Anticommuting sets for the transverse-field Ising model on a graph of five sites and seven bonds

Each site has a spin ½ with Pauli matrices X, Y, Z, and a string is a product of these. Enclose the lowest eigenvalue E₀ of
  (a) H = Z₁Z₂ + Z₁Z₃ + Z₁Z₄ + Z₂Z₃ + Z₂Z₄ + Z₃Z₄ + Z₄Z₅ − 4X₁ − 4X₂ − 4X₃ − 4X₄ − 4X₅
  (b) H = Z₁Z₂ − 3Z₁Z₃ + 2Z₁Z₄ − 3Z₂Z₃ + 2Z₂Z₄ + 2Z₃Z₄ + 2Z₄Z₅ − 2X₁ − 2X₂ − 3X₃ − X₄ − 2X₅

Bounds are rounded outwards (lower ones down, upper ones up). Percentages come from the rounded numbers as printed.

(a) Giving each term its own lowest eigenvalue, E₀ ≥ −27. These terms anticommute:
  Z₁Z₂ with X₁, X₂
  Z₁Z₃ with X₁, X₃
  Z₁Z₄ with X₁, X₄
  Z₂Z₃ with X₂, X₃
  Z₂Z₄ with X₂, X₄
  Z₃Z₄ with X₃, X₄
  Z₄Z₅ with X₄, X₅
A sum Σ aP of mutually anticommuting strings squares to Σ a², so it is at least −√(Σ a²). Splitting the terms into such groups,
  −4X₁ + Z₁Z₂ ≥ −√(16 + 1) = −√17
  −4X₂ + Z₂Z₃ ≥ −√(16 + 1) = −√17
  −4X₃ + Z₁Z₃ ≥ −√(16 + 1) = −√17
  −4X₄ + Z₁Z₄ ≥ −√(16 + 1) = −√17
  −4X₅ + Z₄Z₅ ≥ −√(16 + 1) = −√17
  Z₂Z₄ + Z₃Z₄ ≥ −2 (term by term)
and E₀ ≥ −2 − 5√17 ≥ −22.6156.

Putting a = ⟨P⟩ gives Σ⟨P⟩² ≤ 1 on any such set. These inequalities can be added with weights, even where the sets overlap. The weighted sets
  2 × {Z₁Z₂, X₁}
  1 × {Z₁Z₃, X₁}
  1 × {Z₁Z₃, X₃}
  2 × {Z₂Z₃, X₂}
  2 × {Z₁Z₄, X₄}
  1 × {Z₂Z₄, X₂}
  1 × {Z₂Z₄, X₄}
  2 × {Z₃Z₄, X₃}
  3 × {Z₄Z₅, X₅}
add up to 2⟨Z₁Z₂⟩² + 2⟨Z₁Z₃⟩² + 2⟨Z₁Z₄⟩² + 2⟨Z₂Z₃⟩² + 2⟨Z₂Z₄⟩² + 2⟨Z₃Z₄⟩² + 3⟨Z₄Z₅⟩² + 3⟨X₁⟩² + 3⟨X₂⟩² + 3⟨X₃⟩² + 3⟨X₄⟩² + 3⟨X₅⟩² ≤ 15. By Cauchy–Schwarz, with each squared coupling divided by its coefficient in that sum,
  ⟨H⟩² ≤ 15·(1/2 + 1/2 + 1/2 + 1/2 + 1/2 + 1/2 + 1/3 + 16/3 + 16/3 + 16/3 + 16/3 + 16/3) = 450,
so E₀ ≥ −15√2 ≥ −21.2133.

For an upper bound, take these blocks side by side (unnormalized, with Z = 1 on ↑):
  3|↑↑↑⟩ + 4|↑↑↓⟩ + 4|↑↓↑⟩ + 4|↑↓↓⟩ + 4|↓↑↑⟩ + 4|↓↑↓⟩ + 4|↓↓↑⟩ + 3|↓↓↓⟩ on sites 1, 3 and 4, with ⟨X₁⟩ = ⟨X₃⟩ = ⟨X₄⟩ = 56/57, ⟨Z₁⟩ = ⟨Z₃⟩ = ⟨Z₄⟩ = 0, ⟨Z₁Z₃⟩ = ⟨Z₁Z₄⟩ = ⟨Z₃Z₄⟩ = −7/57
  |↑⟩ + |↓⟩ on site 2, with ⟨X₂⟩ = 1, ⟨Z₂⟩ = 0
  |↑⟩ + |↓⟩ on site 5, with ⟨X₅⟩ = 1, ⟨Z₅⟩ = 0
A term's mean is the product of its parts' means in the blocks. This gives ⟨H⟩ = −7/57 − 7/57 − 7/57 − 4·(56/57) − 4 − 4·(56/57) − 4·(56/57) − 4 = −383/19 ≤ −20.1578.

Hence −21.2133 ≤ E₀ ≤ −20.1578, a gap of 5.2% of the trial energy's depth below the spectrum's mean (at 0). Numerically (uncertified) E₀ ≈ −20.3614, so the lower bound has 81% of the slack. In the numerical ground state the sets have Σ⟨P⟩² ≈ 0.98, 0.98, 0.98, 0.98, 0.96, 0.98, 0.96, 0.98, 1.00. Equality in the bound would need, among other things, ⟨Z₁Z₂⟩ ≈ −0.35, ⟨Z₁Z₃⟩ ≈ −0.35 and ⟨Z₂Z₃⟩ ≈ −0.35, where that state has −0.09, −0.09 and −0.09.

(b) Term by term, E₀ ≥ −25. Grouping the terms,
  −2X₁ − 3Z₁Z₃ ≥ −√(4 + 9) = −√13
  −2X₂ + 2Z₂Z₄ ≥ −√(4 + 4) = −2√2
  −3X₃ − 3Z₂Z₃ ≥ −√(9 + 9) = −3√2
  −X₄ + 2Z₁Z₄ ≥ −√(1 + 4) = −√5
  −2X₅ + 2Z₄Z₅ ≥ −√(4 + 4) = −2√2
  Z₁Z₂ + 2Z₃Z₄ ≥ −3 (term by term)
and E₀ ≥ −3 − 7√2 − √5 − √13 ≥ −18.7412.

The weighted sets
  1 × {Z₁Z₂, X₁}
  2 × {Z₁Z₃, X₁}
  1 × {Z₁Z₃, X₃}
  1 × {Z₂Z₃, X₂}
  2 × {Z₂Z₃, X₃}
  2 × {Z₁Z₄, X₄}
  2 × {Z₂Z₄, X₂}
  2 × {Z₃Z₄, X₃}
  2 × {Z₄Z₅, X₅}
add up to ⟨Z₁Z₂⟩² + 3⟨Z₁Z₃⟩² + 2⟨Z₁Z₄⟩² + 3⟨Z₂Z₃⟩² + 2⟨Z₂Z₄⟩² + 2⟨Z₃Z₄⟩² + 2⟨Z₄Z₅⟩² + 3⟨X₁⟩² + 3⟨X₂⟩² + 5⟨X₃⟩² + 2⟨X₄⟩² + 2⟨X₅⟩² ≤ 15. By Cauchy–Schwarz,
  ⟨H⟩² ≤ 15·(1 + 9/3 + 4/2 + 9/3 + 4/2 + 4/2 + 4/2 + 4/3 + 4/3 + 9/5 + 1/2 + 4/2) = 659/2,
so E₀ ≥ −√1318/2 ≥ −18.1522.

For an upper bound, take these blocks side by side:
  |↑⟩ + 4|↓⟩ on site 1, with ⟨X₁⟩ = 8/17, ⟨Z₁⟩ = −15/17
  |↑⟩ + 4|↓⟩ on site 2, with ⟨X₂⟩ = 8/17, ⟨Z₂⟩ = −15/17
  |↑⟩ + 5|↓⟩ on site 3, with ⟨X₃⟩ = 5/13, ⟨Z₃⟩ = −12/13
  |↑⟩ on site 4, with ⟨X₄⟩ = 0, ⟨Z₄⟩ = 1
  |↑⟩ + 2|↓⟩ on site 5, with ⟨X₅⟩ = 4/5, ⟨Z₅⟩ = −3/5
This gives ⟨H⟩ = (−15/17)·(−15/17) − 3·(−15/17)·(−12/13) + 2·(−15/17) − 3·(−15/17)·(−12/13) + 2·(−15/17) + 2·(−12/13) + 2·(−3/5) − 2·(8/17) − 2·(8/17) − 3·(5/13) − 2·(4/5) ≤ −15.3200.

Hence −18.1522 ≤ E₀ ≤ −15.3200, a gap of 18% of the trial energy's depth below the spectrum's mean (at 0). Numerically E₀ ≈ −15.5800, so the lower bound has 91% of the slack. In the ground state the sets have Σ⟨P⟩² ≈ 0.80, 0.90, 0.82, 0.90, 0.82, 0.77, 0.97, 0.95, 0.99. Equality in the bound would need, among other things, ⟨Z₁Z₂⟩ ≈ −0.83, ⟨Z₄Z₅⟩ ≈ −0.83 and ⟨X₃⟩ ≈ 0.50, where that state has 0.73, −0.67 and 0.44.